Band bottom of a hexagonal array of dots and antidots with plane group p31m

A particle in the infinite continuum has H = −∇²/(4π²) + V. The cell is spanned by two unit vectors 120° apart. With centres in fractional coordinates, V = −12 in discs of radius 0.15 centred at (0, 0.55), (0.45, 0.45) and (0.55, 0); V = 12 in discs of radius 0.07 centred at (0, 1/4), (1/4, 0) and (3/4, 3/4); and V = 0 elsewhere. Bound its least energy E₀.

Bounds are rounded outwards (lower ones down, upper ones up), and each term in a sum's upper bound is rounded up. Percentage widths come from the printed numbers.

The discs fill f = 3×π×0.15²/(√3/2) ≈ 0.24486 and 3×π×0.07²/(√3/2) ≈ 0.05333 of the cell. So ⟨V⟩ ≈ −2.2984, its variance is σ² ≈ 37.66, and −12 ≤ E₀ ≤ −2.29. Wave vectors are listed in the reciprocal basis, so exp(2πi G·r) is periodic for integers G = (h, j), and |G|² = (4/3)[h² + hj + j²]. The ground state is periodic, and every wave but the constant has kinetic energy t = |G|² ≥ 4/3. Temple's bound fails, since 4/3 − 12 doesn't exceed ⟨V⟩. Capping all those t at 4/3 lowers H to 4/3 + V minus 4/3 times the projector on the constant. So E is a lower bound if 4/3 + V − E is positive, with harmonic mean at least 4/3. At E = −11.03 that mean is 1/(0.24486/(4/3 − 0.97) + 0.05333/(4/3 + 23.03) + 0.70181/(4/3 + 11.03)) ≈ 1.364.

The Fourier coefficients are V(G) = Σ V f F S, where F = 2J₁(x)/x at x = 2π|G| × radius, and S is the mean of exp(−2πi G·r) over the centres. Let w sum |V(G)|² over a set of equivalent G, so that by Parseval the w total σ². Off the constant, H ≥ t − 12, so by the Schur complement any E below −32/3 with Σ w/(t − 12 − E) ≤ ⟨V⟩ − E is a lower bound. Try E = −11.94, with F and w calculated from unrounded values:

G | count | t | x | F | S | w | w/(t − 0.06) ≤
(1, 0) | 6 | 4/3 | 1.09, 0.51 | 0.859, 0.968 | −0.301, 0.333 | 5.594 | 4.394
(1, 1) | 6 | 4 | 1.88, 0.88 | 0.617, 0.906 | −0.364 + 0.402i, −0.333 − 0.667i | 8.773 | 2.227
(2, 0) | 6 | 16/3 | 2.18, 1.02 | 0.514, 0.876 | 0.873, −0.333 | 13.58 | 2.576
(2, 1) | 12 | 28/3 | 2.88, 1.34 | 0.266, 0.791 | −0.243 − 0.363i, −0.333 − 0.667i | 0.0406 | 0.005
(3, 0) | 6 | 12 | 3.26, 1.52 | 0.144, 0.737 | −0.059, 0.333 | 0.198 | 0.017
(2, 2) | 6 | 16 | 3.77, 1.76 | 0.013, 0.660 | 0.642 − 0.075i, −0.333 | 0.165 | 0.011
(3, 1) | 12 | 52/3 | 3.92, 1.83 | −0.019, 0.636 | −0.410 + 0.690i, 0.333 | 0.171 | 0.010
(4, 0) | 6 | 64/3 | 4.35, 2.03 | −0.087, 0.566 | 0.539, 1 | 1.50 | 0.071

The remaining 7.64, or 20% of σ², has t ≥ 76/3 and adds at most 0.303. The total, 9.614, is under ⟨V⟩ − E ≥ 9.641, so E₀ ≥ −11.94, which is worse than −11.03.

Now keep all waves below t = Λ, and write [g] for a function's matrix in them. Schur's bound subtracts ([V²] − [V]²)/(Λ − 12 − E) from [V]. Capping the kinetic energy at Λ replaces [V] by [1/(Λ + V − E)]⁻¹ − Λ + E, since a positive g is at least [1/g]⁻¹. Either way, E is a lower bound if t plus that matrix has no eigenvalue below E.

waves | Λ | Ritz (upper) | Schur | capped | width/(⟨V⟩ − E₀) | time
1 | 4/3 | −2.29 | −13.91 | −11.03 | 145% | 4 ms
7 | 4 | −4.56 | −12.83 | −9.53 | 82% | 6 ms
19 | 28/3 | −7.66 | −10.35 | −8.72 | 18% | 6 ms
73 | 28 | −8.26 | −8.48 | −8.43 | 2.8% | 17 ms
199 | 76 | −8.315 | −8.355 | −8.351 | 0.60% | 0.1 s
595 | 676/3 | −8.3261 | −8.3333 | −8.3331 | 0.12% | 2.0 s

So −8.3331 ≤ E₀ ≤ −8.3261. From 73 waves on, the width falls about as Λ^−1.5. The Ritz state has kinetic energy 2.6, and 91% and 0.017% of its weight in the two sets of discs, which fill 24% and 5.3%.

Second-order perturbation theory has Σw/t ≈ 4.196 + 2.193 + 2.546 + 0.004 + 0.017 + 0.010 + 0.010 + 0.070, plus at most 0.302. Its energy, in [−11.65, −11.34], is provably too low.

At other strengths:

V scaled by | ⟨V⟩ | capped, one wave | E₀ from 199 waves
−1 | 2.30 | −10.75 | [−2.963, −2.864]
0.25 | −0.57 | −2.13 | [−1.153, −1.148]
1 | −2.30 | −11.03 | [−8.351, −8.315]
4 | −9.19 | −47.00 | [−43.24, −43.05]